Density-matrix conditions for a complete bipartite graph of 2 and 4 sites in the Hubbard model

The six sites have one orbital each, and the eight bonds are 2–3, 1–3, 1–4, 1–5, 1–6, 2–4, 2–5 and 2–6. The Hamiltonian is H = −t Σ hᵢⱼ + U Σ nᵢ↑nᵢ↓, where hᵢⱼ = Σσ (c†ᵢσ cⱼσ + h.c.) hops along a bond. Here t = 1 and U = 6, so energies are in units of t.

We bound E₀, the lowest energy of this finite lattice model with five electrons and any spin, by minimizing ⟨H⟩ under conditions that every two-electron density matrix obeys. The dual solutions are verified in interval arithmetic.

Bounds are rounded outwards (lower ones down, upper ones up). Gaps, gains and their percentages come from the printed numbers, and those marked ≤ are rounded up.

The one-electron levels are ±2.828 and 0 (four times), so five free electrons leave an open shell, with three in the four orbitals at 0. The best determinant found gives E₀ ≤ −3.135 and a Lanczos vector of spin 3/2 over 300 determinants gives E₀ ≤ −3.609, a correlation energy of 0.474.

Averaged over spin rotations and the 48 permutations of the sites that preserve H, the one- and two-electron density matrices have 40 distinct entries, which fix ⟨H⟩ and are tied by ⟨Σnᵢ⟩ = 5 and ⟨c†c(Σnᵢ − 5)⟩ = 0. Condition D asks for ⟨A†A⟩ ≥ 0 for every combination A of products cc, which gives blocks of 21 singlet and 15 triplet pairs. Alone, it lets all 10 electron pairs take the ground state of two electrons with the one-body terms divided by 4. That energy is at least −1.1716 for a singlet and −0.7072 for a triplet, so E₀ ≥ 10×(−1.1716) = −11.7160. This puts 4.38 electrons in one orbital.

Q does the same for c†c†, and G for c†c less a constant, with 36 charge and 36 spin operators. T1 and T2 ask for ⟨A†A + AA†⟩ ≥ 0 with A made of ccc or of c†cc, in which three-electron terms cancel; T2 has 216 spin-½ and 90 spin-3/2 operators. Symmetry splits the blocks further.

conditions | largest block | seconds | E₀ ≥ | gap/correlation energy
DQ | 7 | 0.08 | −4.633 | 216%
DG | 8 | 0.1 | −4.284 | 142%
DQG | 8 | 0.1 | −4.248 | 135%
DQG + T1 | 12 | 0.2 | −4.020 | 87%
DQG + T2 terms within a bond | 8 | 0.1 | −4.248 | 135%
DQG + T2 terms on any two sites | 20 | 0.2 | −4.188 | 122%
DQG + T1 + T2 | 38 | 0.3 | −3.897 | 61%
DQG at Sᶻ = ½, without the spin average | 15 | 0.1 | −4.099 | 103%

The optima found violate the missing conditions by these lowest eigenvalues, for A with a unit vector of coefficients over distinct products of spin orbitals.

optimum | Q (singlet, triplet) | G (charge, spin) | T1 (spin ½, 3/2) | T2 (spin ½, 3/2)
D | −1.4, −1.4 | −1.4, −6.6 | −1.4, −1.4 | −6.6, −6.6
DQ | imposed | −0.13, −0.18 | −0.086, −0.056 | −0.24, −0.23
DG | −0.036, ≥ 0 | imposed | −0.063, −0.011 | −0.082, −0.063
DQG | imposed | imposed | −0.064, −0.0026 | −0.080, −0.063
DQG + T1 | imposed | imposed | imposed | −0.040, −0.062

A most violated T2 operator at the DQG optimum has 0.1%, 84.6% and 15.3% of its weight on one, two and three sites. Of the 0.351 that T1 and T2 gain together, T1 alone brings 65% and T2 within bonds 0%. Taking one block out of DQG lowers its unrounded bound by 1.110 for D's singlets, 0.264 for G's spin block, 0.048 for G's charge block, 0.036 for Q's singlets and 0.009 for D's triplets, and by under 0.001 for Q's triplets. Some of the uncertified optimal moments compare with the symmetry-averaged trial state's as follows.

moment | DQ | DQG | all five | trial state
⟨n₁⟩ | 0.793 | 0.744 | 0.790 | 0.630
⟨n₃⟩ | 0.854 | 0.878 | 0.855 | 0.935
⟨n₁↑n₁↓⟩ | 0.011 | 0.017 | 0.033 | 0.021
⟨n₃↑n₃↓⟩ | 0.006 | 0.011 | 0.016 | 0.032
⟨h₁₃⟩ | 0.614 | 0.590 | 0.584 | 0.581
⟨S₁·S₃⟩ | −0.221 | −0.182 | −0.156 | −0.096
natural occupation 2 | 0.808 | 0.878 | 0.817 | 1.000
natural occupation 3 | 0.808 | 0.878 | 0.817 | 1.000
natural occupation 4 | 0.808 | 0.878 | 0.817 | 1.000

As the electron number N varies, the first three rungs give these lower bounds.

N | best determinant | trial spin | E₀ ≤ | DQ | DG | DQG | last gap/correlation energy
2 | −4.56736 | 0 | −5.04807 | −5.04808 | −5.04808 | −5.04808 | ≤0.01%
3 | −4.195 | 1/2 | −4.739 | −5.314 | −4.899 | −4.899 | 29%
4 | −3.948 | 0 | −4.487 | −5.156 | −4.742 | −4.735 | 46%
5 | −3.135 | 3/2 | −3.609 | −4.633 | −4.284 | −4.248 | 135%
6 | −2.342 | 1 | −2.626 | −3.277 | −2.857 | −2.838 | 75%
7 | 2.865 | 3/2 | 2.391 | 1.367 | 0.626 | 1.752 | 135%